Free energy of the hard-core lattice gas on the bow-tie lattice with two types of bond

The infinite bow-tie lattice has sites A and B in each cell (x,y). With a bare letter meaning cell 0, the bonds of type 1 are the translates of A–B, A–B(−1,0), A–B(0,−1) and A–B(−1,−1); those of type 2 are the translates of A–A(1,0). Each site holds n = 0 or 1 particles. The Boltzmann weight has a factor (1 − nᵢnⱼ) for each bond of type 1, (11/10)^(nᵢnⱼ) for each bond of type 2 and 5^nᵢ for each site. Z sums these weights on a box of N sites with free boundaries. Bound p = lim (ln Z)/N, which is −βf per site.

Bounds are rounded outwards (lower ones down, upper ones up). Gaps and percentages come from the printed numbers.

Give the states 0, 1 independent probabilities (1/7, 6/7) on A; (1, 0) on B, which breaks no exclusion. By Gibbs–Bogoliubov, p is at least any state's entropy plus its mean log weight, here 0.2051 + (18/49) ln(11/10) + (3/7) ln 5, so p ≥ 0.9298.

Order the sites by y, then x, then letter, and write the weight as a product of one factor W per site, which depends on that site and on a few earlier ones, its shield. Summing over the last site turns its W into a number R(shield), and so on backwards, so each site multiplies Z by between min R and max R. Moving a positive factor from some sites in one W to their translates in another leaves p unchanged, and can make R more even. Each site is numbered 0, and its shield 1, 2, … is the first k of its list, but always includes those before the semicolon, with which it interacts.
A: B(−1,0), A(−1,0), B(0,−1), B(−1,−1); B(1,−1), B(2,−1), B(−2,0), B(3,−1), B(−3,0), B(4,−1), B(−4,0)
B: A; B(−1,0), B(1,−1), B(0,−1), B(2,−1), B(−2,0), B(3,−1), B(−3,0), B(4,−1), B(−4,0), B(5,−1)
States that break an exclusion within the shield cannot occur, and are left out.

With nothing moved, only the sites that interact with site 0 matter.
A: With the exclusion already obeyed on 1–2 and 2–4, W = (1 − n₀n₁)(1 − n₀n₃)(1 − n₀n₄) · (11/10)^(n₀n₂) · 5^n₀, so R(0000) = 1 + 5 = 6, R(0100) = 1 + 11/2 = 13/2, and otherwise R = 1.
B: W = (1 − n₀n₁) · 5^n₀, so R(0) = 1 + 5 = 6, R(1) = 1.
Hence 1 × 1 ≤ e^(2p) ≤ 13/2 × 6, and 0.000 ≤ p ≤ 1.832.

At k = 1, move factors from 1 of B to 0 of A.
A: With the exclusion already obeyed on 1–2 and 2–4, W = (1 − n₀n₁)(1 − n₀n₃)(1 − n₀n₄) · (11/10)^(n₀n₂) · 5^n₀ · (1/6)^n₀, so R(0000) = 1 + 5/6 = 11/6, R(0100) = 1 + 11/12 = 23/12, and otherwise R = 1.
B: W = (1 − n₀n₁) · 5^n₀ · 6^n₁, and R = 1 + 5 = 6 always.
Hence 1 × 6 ≤ e^(2p) ≤ 23/12 × 6, and 0.895 ≤ p ≤ 1.222.

Next, arbitrary moved factors are optimized for each side separately, the lower one by a local search. The upper bound is then the Markov entropy decomposition, which replaces the entropy per site by that of a site given its shield. Gaps are relative to Δ ≈ 0.932, the midpoint of the best bounds.
k | shield states | p ≥ | p ≤ | gap/Δ | time
1 | 12 | 0.931 | 1.040 | 12% | 0.2 s
2 | 13 | 0.931 | 0.971 | 4.3% | 0.3 s
3 | 16 | 0.931 | 0.971 | 4.3% | 0.3 s
4 | 20 | 0.931 | 0.942 | 1.2% | 0.3 s
5 | 40 | 0.9317 | 0.9370 | 0.57% | 0.3 s
7 | 152 | 0.93171 | 0.93237 | 0.071% | 0.5 s
9 | 608 | 0.93171 | 0.93188 | 0.018% | 1 s
11 | 2,432 | 0.931711 | 0.931777 | 0.0071% | 27 s

Adding B(0,−1) for B at k = 4 divides the gap by 3.6, while adding B(1,−1) for B at k = 3 doesn't change it to the digits shown. The Bethe approximation, 0.93109, lies 0.067% of Δ below the best lower bound. At k = 7, the upper bound is 1.832 with nothing moved, 1.0398 with one-site factors, 0.9561 with pairs, 0.93324 with triples and 0.93237 with four-site factors, as with all factors.

The local distribution that attains the k = 11 upper bound has, uncertified, ⟨nᵢnⱼ⟩ = 0.710 on type 2 and ⟨nᵢ⟩ = 0.422, against 0.735 and 0.429 in the product state. With the weight 5^(nᵢ) changed to w^(nᵢ), w = 250/51 gives p ≤ 0.923442 and w = 51/10 gives p ≤ 0.940143. As p is convex in ln w, with slope ⟨nᵢ⟩, chords to p ≥ 0.931711 prove 0.4175 ≤ ⟨nᵢ⟩ ≤ 0.4259, averaged over sites.